Temple and Schur bounds for Fe₄ as a sulfide-bridged cubane

Sites 1, 3, 4 are Fe²⁺ (s = 2); site 2 is Fe³⁺ (s = 5/2). H = Σ J Sᵢ·Sⱼ over 6 bonds (model values, cm⁻¹):
J = 230 on 2–4
J = 200 on 1–2, 2–3
J = 55 on 3–4
J = 50 on 1–3, 1–4
Bound E(S), the lowest energy of total spin S, and find the ground state's spin.

Bounds are rounded outwards (lower ones down, upper ones up), and the squared elements w and the terms of Schur's sum are rounded up. Errors and differences come from the printed numbers.

With S(…) summing spins, H is H₀ = 55 S₃·S₄ + 50 S₁·S(3,4) + 200 S(1,3,4)·S₂ plus V = 30 S₂·S₄. If S(3,4) and S(1,3,4) have spins a and b, H₀ has Kambe's levels ε = 2.5 a(a+1) − 75 b(b+1) + 100 S(S+1) − 1355. Also 30 S₂·S₄ ≥ −30×2×(5/2 + 1) = −210.

By Weyl, a sector's nth level is at least its nth ε − 210; ρ is this bound for n = 2. Its first Kambe state has ⟨H⟩ = η ≥ E, where each bond of V adds J × projection factors × the dot product of the groups it joins. V's squared elements w to other states follow from 6j symbols, and only nonzero ones are listed. Temple gives E ≥ η − Σw/(ρ − η) if η < ρ. The Schur complement gives E ≥ L if L < ρ and Σ w/(ε − 210 − L) ≤ η − L.

S = 7/2, 18 multiplets: (a, b) = (4, 6) at ε = −2880, (3, 5) at −2000, (4, 5) at −1980, (2, 4) at −1265, …
  η = −2880 + 30×(1/3)×(−35/2) = −3055, and ρ = −2210.
  To (3, 5) at −2000: w = 30²×455/264 < 1552
  To (4, 5) at −1980: w = 30²×455/792 < 517.1
  Temple: E ≥ −3055 − 2069.1/845 ≥ −3057.45.
  Schur: L = −3057.43 works, as 1552/847.43 + 517.1/867.43 ≤ 1.832 + 0.597 = 2.429 ≤ 2.43.

S = 5/2, 18 multiplets: (a, b) = (3, 5) at ε = −2700, (4, 5) at −2680, (2, 4) at −1965, (3, 4) at −1950, …
  η = −2700 + 30×(3/10)×(−15) = −2835, and ρ = −2890.
  To (4, 5) at −2680: w = 30²×3/4 = 675
  To (2, 4) at −1965: w = 30²×55/21 < 2358
  To (3, 4) at −1950: w = 30²×11/24 = 412.5
  To (4, 4) at −1930: w = 30²×1/168 < 5.358
  Temple fails, as η ≥ ρ.
  Schur: L = −2900.88 works, as 675/10.88 + 2358/725.88 + 412.5/740.88 + 5.358/760.88 ≤ 62.041 + 3.249 + 0.557 + 0.008 = 65.855 ≤ 65.88.

Diagonalization certifies −3057.14026 ≤ E(7/2) ≤ −3057.14025. Errors from that upper end, relative to η − E ≈ −3055 + 3057.14025 = 2.14025, with Schur and Ritz keeping the lowest Kambe states exactly:
  Weyl: ≥ −3090 (1535%)
  Temple: ≥ −3057.45 (14%)
  1 state: ≥ −3057.43 (14%), ≤ −3055 (100%)
  2 states: ≥ −3057.187 (2.2%), ≤ −3056.62 (24%)
  3 states: ≥ −3057.14118 (0.043%), ≤ −3057.1320 (0.39%)
  5 states: ≥ −3057.14029 (<0.01%), ≤ −3057.13989 (0.017%)
Second-order perturbation theory, −3055 − 1552/880 − 517.1/900 ≈ −3057.34, is too low by 9.3% of η − E.

For other spins Weyl gives E(3/2) ≥ −2675 from (2, 4), E(1/2) ≥ −2385 from (1, 3), E(9/2) ≥ −2190 from (4, 6), and no less for the rest. So S = 7/2 is lowest, by between −2900.88 + 3057.14025 = 156.26025 and −2835 + 3057.14026 = 222.14026 cm⁻¹.